A particle in a heptomino

· A B · ·
C D E F G

A to G are unit squares. Bound the lowest eigenvalue λ of the continuum −∇² in the lettered region, with ψ = 0 on its walls. How much does λ rise when one square is removed?

Bounds, including those on each rise, are rounded outwards (lower ones down, upper ones up). Gaps and rises come from the printed bounds.

Enlarging the region lowers λ, so the enclosing 5×2 box gives λ ≥ π²(1/25 + 1/4) ≥ 2.862. Rounding it into a disc of the same area 7 also lowers it (Faber–Krahn), so λ ≥ 2.4048²π/7 ≥ 2.595. Along a wall-to-wall chord of length ℓ, the kinetic energy is at least π²/ℓ² per unit probability. Summed over the axis-parallel chords through a point, 1/ℓ² is 1/25 + 1/4 = 29/100 in D and E; 1/4 + 1/4 = 1/2 in A and B; 1/25 + 1 = 26/25 in C, F and G. So λ ≥ 29π²/100 ≥ 2.862.

The inscribed 2×2 rectangle ABDE gives λ ≤ π²/2 ≤ 4.935. A better trial state mixes the normalized ground states of two rectangles, each extended by zero: u₁ on ABDE (2×2, level 4.935) and u₂ on CDEFG (5×1, level 10.27). Where they overlap, (∫uᵢuⱼ, ∫∇uᵢ·∇uⱼ) is (0.442, 1.27) for u₁u₂. These are rounded to the safe side, and ψ = 5u₁ + u₂ has ∫ψ² ≥ 30.42 and ∫|∇ψ|² ≤ 146.345, so λ ≤ 4.811.

Hersch's method gives each shared edge its own number p, and adds p∫ψ² over that edge to the energy on one side and −p∫ψ² on the other, which changes nothing in total. Each square then separates into intervals with these Robin coefficients at their ends (∞ at walls), and λ is at least the lowest square's level. The table gives each interval's two coefficients and its ground state, with rounded constants and coordinates measured within the square, and adds up the exact levels, each rounded down.

square | x ends: ground state | y ends: ground state | level ≥
A | (∞, 0): sin(πx/2) | (−0.3, ∞): sin(1.35(1−y)) | 2.46 + 1.82 = 4.28
B | (0, ∞): cos(πx/2) | (−0.3, ∞): sin(1.35(1−y)) | 2.46 + 1.82 = 4.28
C | (∞, −2.4): sinh(2.36x) | (∞, ∞): sin(πy) | −5.56 + 9.86 = 4.30
D | (2.4, 0): cos(1.13(1−x)) | (∞, 0.3): sin(1.74y) | 1.27 + 3.03 = 4.30
E | (0, 2.3): cos(1.12x) | (∞, 0.3): sin(1.74y) | 1.25 + 3.03 = 4.28
F | (−2.3, 2.4): sinh(2.30(1−x) + 1.9) | (∞, ∞): sin(πy) | −5.29 + 9.86 = 4.57
G | (−2.4, ∞): sinh(2.36(1−x)) | (∞, ∞): sin(πy) | −5.56 + 9.86 = 4.30

Hence λ ≥ 4.28, set by A, B and E. Subdividing tightens this. Each row below uses the optimal p on its grid for the lower bound, and Rayleigh–Ritz with piecewise biquadratic functions for the upper one. Graded parts grow as 1:3:5:… from both ends.

parts per side | numbers p | functions | lower | upper | gap/upper | time
1 | 7 | 15 | 4.30 | 4.59 | 6.3% | 10 ms
2 equal | 42 | 85 | 4.37 | 4.53 | 3.5% | 20 ms
4 equal | 196 | 393 | 4.439 | 4.510 | 1.6% | 50 ms
8 equal | 840 | 1681 | 4.473 | 4.505 | 0.71% | 0.1 s
8 graded | 840 | 1681 | 4.486 | 4.502 | 0.36% | 0.1 s
16 graded | 3472 | 6945 | 4.4967 | 4.5012 | 0.10% | 0.6 s

The certificate's 4.28 closes 87% of the gap between the chords' 2.862 and the upper bound 4.5012.

Removing a square can only raise λ. The same method encloses the new level, here for five of the squares, favouring the well-occupied ones, beside the (uncertified) probability that each held before. Rises are measured from [4.4967, 4.5012].

removed | probability | lower | upper | rise
A | 22% | 8.009 | 8.041 | 77% to 79%
B | 22% | 8.064 | 8.097 | 79% to 81%
C | 0.8% | 4.694 | 4.700 | 4.2% to 4.6%
D, which cuts off C | 27% | 8.552 | 8.594 | 89% to 92%
E, which cuts off FG | 27% | 8.626 | 8.669 | 91% to 93%